Making a bootstrap see the offset charge of a loop of three Josephson junctions

Superconducting islands 1 and 2 and the ground, 0, are joined by the junctions 1–0, 1–2 (flux phase π) and 2–0. A junction of the default area, 1, has capacitance C and Josephson energy 0.5, in units of e²/2C. H = 4(n − g)ᵀc⁻¹(n − g) + V, where c is the capacitance matrix in units of C, nⱼ = −i ∂/∂φⱼ counts Cooper pairs, with no cut-off, the offset charges are g = (0.5, 0), and
  V = −0.5 cos φ₁ − 0.5 cos φ₂ + 0.5 cos(φ₁ − φ₂).
Bound the ground energy E₀.

Bounds, including those on the charging energy, ε and the shift, are rounded outwards (lower ones down, upper ones up). Gaps and percentages come from the printed numbers.

Here c = [2, −1; −1, 2], so the charging energy at g = 0 is (8n₁² + 8n₁n₂ + 8n₂²)/3. With the offsets it is (8n₁² + 8n₁n₂ + 8n₂² − 8n₁ − 4n₂ + 2)/3. With uⱼ = exp(iφⱼ), n − g has the same commutators as n, so squares alone can't prove more than the ground energy at g = 0. But charges are integers, which makes each of these products P nonnegative:
  n₁(n₁ − 1), n₂(n₂ − 1), (n₁ + n₂)(n₁ + n₂ − 1), (n₁ − n₂)(n₁ − n₂ − 1)

Subtracting
  1.2n₁(n₁ − 1) + 1.2(n₁ + n₂)(n₁ + n₂ − 1)
leaves the charging energy (4n₁² + 4n₁n₂ + 22n₂² − 4n₁ − 2n₂ + 10)/15, which is at least 0.6 for all real n. Its offset can only raise the energy, so E₀ ≥ 0.6 + min ε, where ε is the local energy of any exp F under (4n₁² + 4n₁n₂ + 22n₂²)/15 + V. Take
  F = 0.64 cos φ₁ + 0.26 cos φ₂ − 0.26 cos(φ₁ − φ₂)
  ∂₁F = −0.64 sin φ₁ + 0.26 sin(φ₁ − φ₂)
  ∂₂F = −0.26 sin φ₂ − 0.26 sin(φ₁ − φ₂)
  ε = (−5766 − 8970 cos φ₁ − 3618 cos φ₂ + 2048 cos 2φ₁ + 832 cos(φ₁ + φ₂) + 3618 cos(φ₁ − φ₂) + 1859 cos 2φ₂ − 832 cos(2φ₁ − φ₂) − 3380 cos(φ₁ − 2φ₂) + 1859 cos(2φ₁ − 2φ₂))/37500
A sum of squares proves ε ≥ −0.36, so E₀ ≥ 0.24. On the charge states (−1, 1), (0, −1), (0, 0), (1, 0), (2, −1),
  H = [14/3, 0, 0.25, 0, 0; 0, 14/3, −0.25, 0, 0; 0.25, −0.25, 2/3, −0.25, 0; 0, 0, −0.25, 2/3, 0.25; 0, 0, 0, 0.25, 14/3],
and the vector (−0.06, 0.06, 1, 0.97, −0.06) gives E₀ ≤ 0.395.

Level L imposes ⟨O†O⟩ ≥ 0 on products of up to L of V's exponentials, or up to L − 1 and one charge, and ⟨O†PO⟩ ≥ 0 on products of up to L − 1. The duals are checked exactly. The gap is the distance to the best upper bound, relative to the shift E₀(g) − E₀(0) ≈ 0.494.

L | free moments | lower bound without P | with P | gap | seconds
1 | 20 | −0.19 | 0.23 | 0.30 | 0.03
2 | 98 | −0.11620 | 0.37796 | 0.0013 | 0.3
3 | 248 | −0.115507 | 0.3786188 | 5.7×10⁻⁶ | 9

A trial state with all |nⱼ| ≤ 15 gives E₀ ≤ 0.3786216. At g = 0, the last bound without P and a similar trial state put E₀(0) in [−0.115507, −0.1154967], so the shift lies in [0.4941155, 0.4941286]. At level 2 the heaviest term with P is about 1.1 O†PO, with P = n₁(n₁ − 1) and O ≈ 1 + 0.1u₂ + 0.1u₂⁻¹ + 0.1u₁u₂⁻¹ + 0.1u₁⁻¹u₂, rounded to tenths and without any smaller terms.

kept at level 2 (selected cases) | lower bound | part of the full gain
no P | −0.1162 | 0%
only ⟨P⟩ ≥ 0 | 0.3001 | 84.3%
only single islands' P | 0.2634 | 76.8%
only P = n₁(n₁ − 1) | 0.2634 | 76.8%
only P = n₂(n₂ − 1) | −0.1162 | 0%
only P = (n₁ + n₂)(n₁ + n₂ − 1) | 0.2634 | 76.8%
everything | 0.3779 | 100%

The last optimum without P has ⟨n⟩ = g, and its least ⟨P⟩ is ⟨(n₁ + n₂)(n₁ + n₂ − 1)⟩ = −0.23, which no integer charge allows.

As the first offset varies:

g₁ | E₀, from level 2 and a trial state
0 | [−0.11620, −0.11549]
0.1 | [−0.09150, −0.09052]
0.2 | [−0.0174, −0.0161]
0.3 | [0.1038, 0.1053]
0.4 | [0.2621, 0.2634]